A particle in a wavy disc with the harmonics 2 and 3

A hard wall follows (ρ cos t, ρ sin t), with ρ = 1 − 0.15 cos 2t + 0.1 cos 3t. Bound the lowest eigenvalue λ of the continuum −∇² inside.

Bounds, including those on the sums u and v, are rounded outwards (lower ones down, upper ones up). Percentages come from the printed bounds.

The area is 1.01625π, so Faber–Krahn gives λ ≥ 5.690. In polar coordinates, these two sums solve −∇²ψ = k²ψ exactly, for k = 2.39 and 2.56:

u = J₀(2.39r) − 0.43 J₂(2.39r) cos 2θ + 0.62 J₃(2.39r) cos 3θ
v = J₀(2.56r) + 0.13 J₁(2.56r) cos θ − 0.42 J₂(2.56r) cos 2θ + 0.49 J₃(2.56r) cos 3θ

Along the part of the wall that symmetry doesn't repeat, with each term rounded to four decimals and left out if that gives zero:

t | r | u on the wall | v on the wall
0° | 0.950 | 0.0715 − 0.1757 + 0.1083 = 0.0041 | −0.0140 + 0.0667 − 0.1831 + 0.1000 = −0.0304
15° | 0.941 | 0.0836 − 0.1506 + 0.0749 = 0.0079 | −0.0019 + 0.0651 − 0.1573 + 0.0692 = −0.0249
30° | 0.925 | 0.1044 − 0.0854 = 0.0190 | 0.0193 + 0.0593 − 0.0894 = −0.0108
45° | 0.929 | 0.0987 − 0.0728 = 0.0259 | 0.0135 + 0.0482 − 0.0673 = −0.0056
60° | 0.975 | 0.0393 + 0.0901 − 0.1150 = 0.0144 | −0.0464 + 0.0324 + 0.0936 − 0.1058 = −0.0262
75° | 1.059 | −0.0639 + 0.1677 − 0.0975 = 0.0063 | −0.1475 + 0.0147 + 0.1712 − 0.0888 = −0.0504
90° | 1.150 | −0.1635 + 0.2037 = 0.0402 | −0.2405 + 0.2036 = −0.0369
105° | 1.201 | −0.2127 + 0.1794 + 0.1252 = 0.0919 | −0.2840 − 0.0105 + 0.1769 + 0.1115 = −0.0061
120° | 1.175 | −0.1884 + 0.1028 + 0.1700 = 0.0844 | −0.2628 − 0.0218 + 0.1021 + 0.1521 = −0.0304
135° | 1.071 | −0.0773 + 0.0998 = 0.0225 | −0.1603 − 0.0394 + 0.0907 = −0.1090
150° | 0.925 | 0.1044 − 0.0854 = 0.0190 | 0.0193 − 0.0593 − 0.0894 = −0.1294
165° | 0.799 | 0.2757 − 0.1238 − 0.0504 = 0.1015 | 0.1972 − 0.0720 − 0.1321 − 0.0473 = −0.0542
180° | 0.750 | 0.3443 − 0.1309 − 0.0606 = 0.1528 | 0.2702 − 0.0755 − 0.1405 − 0.0571 = −0.0029

A fine grid with a bound on the second derivative proves u ≥ 0.0041 and v ≤ −0.0028 on the whole wall. As v(0) = 1, a nodal domain of v lies inside, so λ ≤ 2.56² = 6.5536. If u were negative somewhere inside, that nodal domain would have the level 2.39², and so by Faber–Krahn an area of at least 1.012π. For r ≤ 0.1, |Jₘ(x)| ≤ (x/2)ᵐ/m! gives u ≥ J₀(0.239) − 0.004 > 0. The remaining area 1.00625π is too small. So u is positive, and by Barta λ ≥ 2.39² = 5.7121. Linear programs for the coefficients, which must leave a margin for the gaps in the grid, give:

highest order | lower | upper | gap/upper | time
0 | 4.0 | 10.3 | 61% | 0.3 s
1 | 4.31 | 8.05 | 46% | 0.4 s
2 | 4.89 | 7.36 | 34% | 0.4 s
4 | 5.76 | 6.51 | 12% | 0.5 s
7 | 5.99 | 6.27 | 4.5% | 0.7 s
11 | 6.079 | 6.171 | 1.5% | 1.2 s
17 | 6.107 | 6.142 | 0.57% | 1.9 s

The best lower bound, 6.107, beats Faber–Krahn by 7.3%.